Onsager's bound for 13 ions in an anisotropic harmonic trap

13 classical point ions move in three dimensions, each of charge q = 1. A pair at distance r has the energy qq′/r, and the trap gives each particle (x² + 4y² + 16z²)/2. Enclose the lowest energy E₀.

Bounds are rounded outwards (lower ones down, upper ones up), and the balanced spring constants down. Gaps come from the printed bounds.

Onsager's idea is to smear each charge over a ball of radius a. By Newton's theorem that can only lower the repulsions, and it adds the self-energy 3q²/(5a). The result is a charged fluid, whose energy is convex in its density, so it can't lie below the fluid's equilibrium.

The fluid. A uniform ellipsoid with charge Q = 13 cancels the trap if its semi-axes have the product 3Q/21 = 13/7 and its depolarizing factors are 1/21, 4/21 and 16/21. The semi-axes X, Y, Z = 3.6653, 1.3821, 0.3667 balance spring constants of 0.9998, 3.9993, 15.9952, just below the true ones, which keeps the bound valid. Its energy is 0.9Q² R_F(X², Y², Z²) = 152.1 × 0.595454 ≈ 90.569, with Carlson's elliptic integral.

Smearing also raises a particle's trap energy by (21/10)qa². The two costs are least at a³ = (1/7)q, when the ball has the fluid's density, and then total 0.9q²/a. So a = 0.5228, and with the unrounded a each particle costs 1.72164. Subtracting 22.381 gives E₀ ≥ 68.18.

The best of 300 numerical descents gives 68.18 ≤ E₀ ≤ 69.56. Smearing adds 0.7105 to each of its second moments Σqx², which the table compares with the fluid's.
axis | fluid's edge | farthest particle | fluid's moment | crystal's | smeared crystal's
x | 3.67 | 2.73 | 34.93 | 31.70 | 32.41
y | 1.38 | 0.78 | 4.967 | 3.666 | 4.377
z | 0.37 | 0.00 | 0.3496 | 0 | 0.7105

Overlapping balls account for 0.3% of the gap (uncertified, from unrounded values): 12 pairs within 1.05, the closest at 0.92. The rest is the smeared crystal's energy above the fluid's. Relative to the correlation energy, 21.01, by which the crystal undercuts the 90.569 of the fluid, the gap is 6.6%. Other shapes, each at its best size, do no better:
smearing | lower bound | gap
hollow spheres | 67.06 | 12%
Gaussian clouds | 67.42 | 10%

By the virial theorem the trap holds a third of E₀, so in any ground state its energy is between 22.72 and 23.19.